Chiral two-photon Rabi model with a Stark term: lowest level of a sector

A doublet (σz = ±1, σ₊ = σ₋† = |↑⟩⟨↓|) couples to untruncated oscillators a and b. In units of a's quantum,
H = a†a + b†b + 0.1σz + 0.25σz a†a + 0.1(a²σ₊ + a†²σ₋) + 0.1(b†²σ₊ + b²σ₋).
Enclose the lowest energy E among the states that H connects to |0,0,↓⟩ (no quanta in a, none in b).

Bounds are rounded outwards (lower ones down, upper ones up). Gaps, misses and percentage errors come from the printed numbers.

a²σ₊ annihilates |0,0,↓⟩, and b†²σ₊ and a†²σ₋ alternately generate |0,0,↓⟩, |0,2,↑⟩, |2,2,↓⟩, |2,4,↑⟩, |4,4,↓⟩, …. In this chain d(n) = ⟨n|H|n⟩ and β(n) = ⟨n−1|H|n⟩², counting sites from 0.
|2j,2j,↓⟩: d(2j) = 2j + 2j − 0.1 − 0.25(2j) = 3.5j − 0.1, β(2j) = 0.01(2j)(2j−1).
|2j,2j+2,↑⟩: d(2j+1) = 2j + (2j+2) + 0.1 + 0.25(2j) = 4.5j + 2.1, β(2j+1) = 0.01(2j+2)(2j+1).
Thus d = −0.1, 2.1, 3.4, 6.6, 6.9, 11.1, 10.4, 15.6, … and β = 0, 0.02, 0.02, 0.12, 0.12, 0.3, 0.3, 0.56, ….

For any weight q > 0, a link can lower the energy by at most qψ(n)² + (β/q)ψ(n−1)², by a completed square. So H ≥ diag R, with R(n) = d(n) − q(n) − β(n+1)/q(n+1) and q(0) = 0. The weights q(2j) = 2j and q(2j+1) = 2j+2 give
R(2j) = 3.5j − 0.1 − 2j − 0.01(2j+1) = 1.48j − 0.11,
R(2j+1) = 4.5j + 2.1 − (2j+2) − 0.01(2j+1) = 2.48j + 0.09.
So R = −0.11, 0.09, 1.37, 2.57, 2.85, … and E ≥ R(0) = −0.11.

Now keep sites 0 to 3 exact. Beyond site 3, R(n) ≥ R(4) = 2.85 ≥ x = −0.1092, so there the pivots of H − x, eliminated inwards by p(n) = d(n) − x − β(n+1)/p(n+1), are at least q(n). From q(4) = 4, rounding down:
p(3): 6.7092 − 0.12/4 → 6.6792
p(2): 3.5092 − 0.12/6.6792 → 3.4912
p(1): 2.2092 − 0.02/3.4912 → 2.2034
p(0): 0.0092 − 0.02/2.2034 → 0.0001
All are positive, so E ≥ −0.1092. The state ψ = (50, −3) has Σψ² = 2509 and Σdψ² = −250 + 18.9 = −231.1, and the links subtract 2(150√0.02) ≥ 42.42, so ⟨H⟩ ≤ (−231.1 − 42.42)/2509 ≤ −0.109.

The coupling lowers the level by S = d(0) − E ≈ 0.00908. Each row is a separate certificate, whose pivots keep more digits than the worked ones.
last site kept | lower (pivots) | upper (chain cut there) | gap/S | time
1 | −0.109095 | −0.109053 | 0.0046 | 3 ms
2 | −0.10907718 | −0.10907697 | 2.3e-5 | 3 ms
3 | −0.1090770944 | −0.1090770937 | 7.7e-8 | 3 ms

The bound −0.11 misses by 10% of S, of which 90% is ⟨R⟩ − R(0) and 10% the dropped squares. Uncertified, ⟨a†a⟩ ≈ 1.35e-5, ⟨b†b⟩ ≈ 0.00822 and ⟨σz⟩ ≈ −0.992.

Second-order perturbation theory about site 0 gives −0.1 − 0.02/2.2 ≈ −0.10909091, which is too low by 0.15% of S. Fourth order adds (0.02/2.2²)(0.02/2.2 − 0.02/3.5) ≈ 0.00001395, and the sum, −0.10907696, is too high by 0.0015% of S.

With the couplings scaled by λ, new round weights, and the miss and S taken from each row's upper bound:
λ | bound from the least R | E | its miss/S
0.25 | −0.1006250 | [−0.1005682, −0.1005681] | 10%
0.5 | −0.102500 | [−0.102272, −0.102271] | 10%
1.5 | −0.12250 | [−0.12039, −0.12038] | 10%
2 | −0.14000 | [−0.13615, −0.13614] | 11%
3 | −0.19000 | [−0.18079, −0.18078] | 11%